Be³⁺ in a harmonic wire, m = 1: a moment bootstrap for the energy, and which identities to add

An electron moves at distance r from a charge 4 fixed at the origin, and at distance ρ from the z axis. A harmonic trap centred on the origin has frequency 0 along z and 20 across. E is the lowest level with angular momentum 1 about the z axis. In atomic units
  H = −∇²/2 + V, with V = 200ρ² − 4/r.
A large variational calculation gives E ≈ 29.5237 (computed), and the continuum for this symmetry starts at 40. The task is to prove a lower bound without a basis set.

The configurations are 0 ≤ ρ ≤ r. The lowest state is unique and has no nodes beyond those that its symmetry forces, so it is χ times a function of r and ρ, where χ = x + iy. As ∇²χ = 0, ∇²(χf) = χΔf, where Δf = ∇²f + 2∇χ·∇f/χ. Then
  |∇r|² = 1, |∇ρ|² = 1, ∇r·∇ρ = ρ/r, Δr = 4/r, Δρ = 3/ρ.

Let ψ be the lowest state, ⟨X⟩ the mean of X with weight |ψ|², and g = ∇ ln(ψ/χ). For any function f, ⟨f(H − E)⟩ = 0, which after integrating by parts reads
  ⟨f|g|²/2 + f(V − E) − Δf/4⟩ = 0.
For any vector field Y, integrating by parts gives
  ⟨Y·g + div Y/2⟩ = 0,
where div includes the weight |χ|², so that div(h∇v) = ∇h·∇v + hΔv. Here Y and ∇f must stay bounded near the charges, have no jumps, and grow at most like a power, so that no boundary term is left. The bootstrap keeps a few of these identities, forgets that they come from a wave function, and allows any probability distribution of the configuration and of g that satisfies them. The bound is the lowest energy of any allowed distribution. An identity that this distribution already satisfies can't improve it alone. One that it violates may not either, if other distributions tie with it. To prove a bound, add the identities with multipliers, so that f and Y become sums, and κ multiplies the virial theorem, ⟨|g|²/2 − V′/2⟩ = 0, where V′ is the derivative of V with respect to a dilation, which multiplies each term by its degree in length. Completing the square in g gives
  ⟨f(V − E) − κV′/2 − Δf/4 + div Y/2 − |Y|²/(2(f + κ))⟩ ≤ 0, provided that f ≥ 0 and f + κ ≥ 0.
So if the function in these brackets is nowhere negative with E₀ in place of E, then (E − E₀)⟨f⟩ ≥ 0, and E ≥ E₀. “Proved” means that this was verified rigorously for all configurations by Bernstein subdivision. Proved bounds are rounded down, and the gaps and their percentages come from the bounds and E as printed. Limits are for ε → 0⁺, and a vanishing probability can still add to a mean that is large there. The distributions are rounded, so they meet even the kept identities only to within about 3% of their terms.

Each round scans a list of 17 simple identities for single additions, taking each f with its matching Y. It also looks for groups, by adding all the identities up to some degree and, if they gain, dropping the least useful in turn. It sets aside additions that gain too little, are numerically doubtful, or would bring more than 6 new identities or 17 in all. Of the rest it keeps the one with the largest estimate of ln(old gap/new gap)/(n + 1), even if another has a better bound. Here n is the number of identities added, and the gap is to the computed E. Any other additions shown are picked afterwards, and only if their bounds are worse and don't nearly tie. The tests on the distributions also come afterwards, and play no part in the choice.

Start with (1) and (2):
  (1) f = 1: ⟨|g|²⟩/2 + 200⟨ρ²⟩ − 4⟨1/r⟩ − E = 0.
  (2) Y = ∇r: ⟨∇r·g⟩ + 2⟨1/r⟩ = 0.
With f = 1 and Y = 2∇r, E ≥ −2 is proved, which leaves a gap of 32 to the computed E.
The allowed distribution with the lowest energy is about this one (computed), which no wave function has:
  probability 0.5 at r = 1/ε, ρ = 0 (far away, along the axis), with g = −2∇r
  probability 0.5 at r = 0.5, ρ = 0 (along the axis), with g = −2∇r

Round 1. Some of the candidate identities, tested on this distribution with E = −2:
  (3) Y = ρ∇ρ: ⟨ρ∇ρ·g⟩ + 2 = 0.
    Here the left side is 0 + 2.00 ≈ 2.00.
  (4) f = ρ²: ⟨ρ²|g|²⟩/2 − 2 − 4⟨ρ²/r⟩ + 200⟨ρ⁴⟩ − E⟨ρ²⟩ = 0.
    Here the left side is 0 − 2.00 + 0 + 0 + 0 ≈ −2.00.
  (5) Y = ρ²∇r: ⟨ρ²∇r·g⟩ + 3⟨ρ²/r⟩ = 0.
    Here the left side is 0 + 0 ≈ 0.00.
  (6) The virial theorem, from ⟨[H, G]⟩ = 0 for the generator G of dilations: ⟨|g|²⟩/2 − 2⟨1/r⟩ − 200⟨ρ²⟩ = 0.
    Here the left side is 2.00 − 2.00 + 0 ≈ 0.00.
  (7) f = r: ⟨r|g|²⟩/2 − ⟨1/r⟩ − 4 + 200⟨rρ²⟩ − E⟨r⟩ = 0.
    Here the left side tends to +∞.
  (8) Y = r∇r: ⟨r∇r·g⟩ + 5/2 = 0.
    Here the left side tends to −∞.
Adding identities to those kept so far would give (computed):
  (3): E ≥ 27
  (4) and (5): no gain (meaning under about 1% of what is left to gain)
  (6): no gain
  (7) and (8): no gain
Keep (3). With f = 1 and Y = 2.5∇r + 15ρ∇ρ, E ≥ 26.8 is proved, which leaves a gap of 2.7.
The allowed distribution with the lowest energy is about this one (computed), which no wave function has:
  probability 1 at r = 0.29, ρ = 0.29 (perpendicular to the axis), with g = −2.5∇r − 4.35∇ρ

Round 2. Some of the candidate identities, tested on this distribution with E = 26.8:
  (6) as above.
    Here the left side is 23.5 − 6.9 − 16.8 ≈ −0.2.
  (4) as above.
    Here the left side is 1.97 − 2.00 − 1.16 + 1.41 − 2.25 ≈ −2.03.
  (5) as above.
    Here the left side is −0.576 + 0.870 ≈ 0.294.
  (7) as above.
    Here the left side is 6.80 − 3.45 − 4.00 + 4.88 − 7.77 ≈ −3.54.
  (8) as above.
    Here the left side is −1.99 + 2.50 ≈ 0.51.
  (9) f = r²: ⟨r²|g|²⟩/2 − 5/2 − 4⟨r⟩ + 200⟨r²ρ²⟩ − E⟨r²⟩ = 0.
    Here the left side is 1.97 − 2.50 − 1.16 + 1.41 − 2.25 ≈ −2.53.
  (10) Y = r²∇r: ⟨r²∇r·g⟩ + 3⟨r⟩ = 0.
    Here the left side is −0.576 + 0.870 ≈ 0.294.
Adding identities to those kept so far would give (computed):
  (6): no gain
  (4) and (5): E ≥ 28.54
  (7) and (8): no gain
  (9) and (10): no gain
Keep (4) and (5). Leaving one of them out would give, for example (computed):
  (4) alone: no gain
With f = 1 + 0.5ρ² and Y = (2.01 + 10ρ²)∇r + 15.77ρ∇ρ, E ≥ 28.51 is proved, which leaves a gap of 1.0.
The allowed distribution with the lowest energy is about this one (computed), which no wave function has:
  probability 0.6 at r = 0.37, ρ = 0.37 (perpendicular to the axis), with g = −3.16∇r − 5.46∇ρ
  probability 0.24 at r = 1/ε, ρ = 0 (far away, along the axis), with g = −2.01∇r
  probability 0.16 at r = 0.104, ρ = 0.104 (perpendicular to the axis), with g = −2.11∇r − 1.63∇ρ

Round 3. Some of the candidate identities, tested on this distribution with E = 28.51:
  (7) as above.
    Here the left side tends to −∞.
  (8) as above.
    Here the left side tends to −∞.
  (6) as above.
    Here the left side is 23.9 − 6.3 − 16.8 ≈ 0.8.
  (11) Y = rρ∇ρ: ⟨rρ∇ρ·g⟩ + 2⟨r⟩ + ⟨ρ²/r⟩/2 = 0.
    Here the left side tends to +∞.
Adding identities to those kept so far would give (computed):
  (6), (7), (8) and (11): E ≥ 29.42
  (7) and (8): no gain
  (6): no gain
Keep (6), (7), (8) and (11). Leaving one of them out would give, for example (computed):
  (6), (7) and (8) alone: no gain
  (7), (8) and (11) alone: E ≥ 29.23
With f = 1 + 2.7r, Y = (3.577 + 12.42r − 0.1ρ²)∇r + (6.85ρ + 54rρ)∇ρ and κ = 0.19, E ≥ 29.416 is proved, which leaves a gap of 0.11.

Round 4. Some of the candidate identities:
  (12) f = rρ²: ⟨rρ²|g|²⟩/2 − 2⟨r⟩ − 2⟨ρ²/r⟩ − 4⟨ρ²⟩ + 200⟨rρ⁴⟩ − E⟨rρ²⟩ = 0.
  (13) Y = rρ²∇r: ⟨rρ²∇r·g⟩ + 7⟨ρ²⟩/2 = 0.
  (14) f = r³: ⟨r³|g|²⟩/2 − 9⟨r⟩/2 − 4⟨r²⟩ + 200⟨r³ρ²⟩ − E⟨r³⟩ = 0.
  (15) Y = r³∇r: ⟨r³∇r·g⟩ + 7⟨r²⟩/2 = 0.
  (16) Y = ρ³∇ρ: ⟨ρ³∇ρ·g⟩ + 3⟨ρ²⟩ = 0.
Adding identities to those kept so far would give (computed):
  (9) and (10): no gain
  (12) and (13): E ≥ 29.460
  (14) and (15): no gain
  (16): no gain
Keep (12) and (13). Leaving one of them out would give, for example (computed):
  (12) alone: E ≥ 29.427
With f = 1 + 3.266r + 0.915ρ² + 0.3rρ², Y = (3.946 + 12.28r + 2.4ρ² + 26rρ²)∇r + (9.69ρ + 60rρ)∇ρ and κ = 0.3, E ≥ 29.458 is proved, which leaves a gap of 0.066.
The allowed distribution with the lowest energy is about this one (computed), which no wave function has:
  probability 0.695 at r = 0.333, ρ = 0.305 (at 66° to the axis), with g = −3.65∇r − 3.65∇ρ
  probability 0.21 at r = 0.2, ρ = 0 (along the axis), with g = −3.28∇r
  probability 0.095 at r = 0.63, ρ = 0.51 (at 54° to the axis), with g = −4.55∇r − 6.65∇ρ
  probability 0.031ε at r = 1/ε + 0.24, ρ = 0.24 (far away, along the axis), with g = −4.2∇r − 4.39∇ρ

Round 5. Some of the candidate identities, tested on this distribution with E = 29.458:
  (9) as above.
    Here the left side tends to +∞.
  (10) as above.
    Here the left side tends to −∞.
  (14) as above.
    Here the left side tends to +∞.
  (15) as above.
    Here the left side tends to −∞.
  (16) as above.
    Here the left side is −0.268 + 0.268 ≈ 0.000.
  (17) Y = r²ρ∇ρ: ⟨r²ρ∇ρ·g⟩ + 2⟨r²⟩ + ⟨ρ²⟩ = 0.
    Here the left side tends to +∞.
Adding identities to those kept so far would give (computed):
  (9) and (10): no gain
  (14) and (15): no gain
  (16): no gain
  (9) and (17): E ≥ 29.481
Keep (9) and (17). Leaving one of them out would give, for example (computed):
  (9) alone: no gain
With f = 1 + 2.042r + 0.169r² + 0.43ρ² + 0.0003rρ², Y = (3.2092 + 9.8r + 2.2ρ² + 8rρ²)∇r + (9.25ρ + 41rρ + 2.5r²ρ)∇ρ and κ = 0.18, E ≥ 29.479 is proved, which leaves a gap of 0.045.
One more round was tried, but did not end in a better proved bound.

With 13 identities, the gap is 0.14% of the first one, and 0.43% of the binding energy.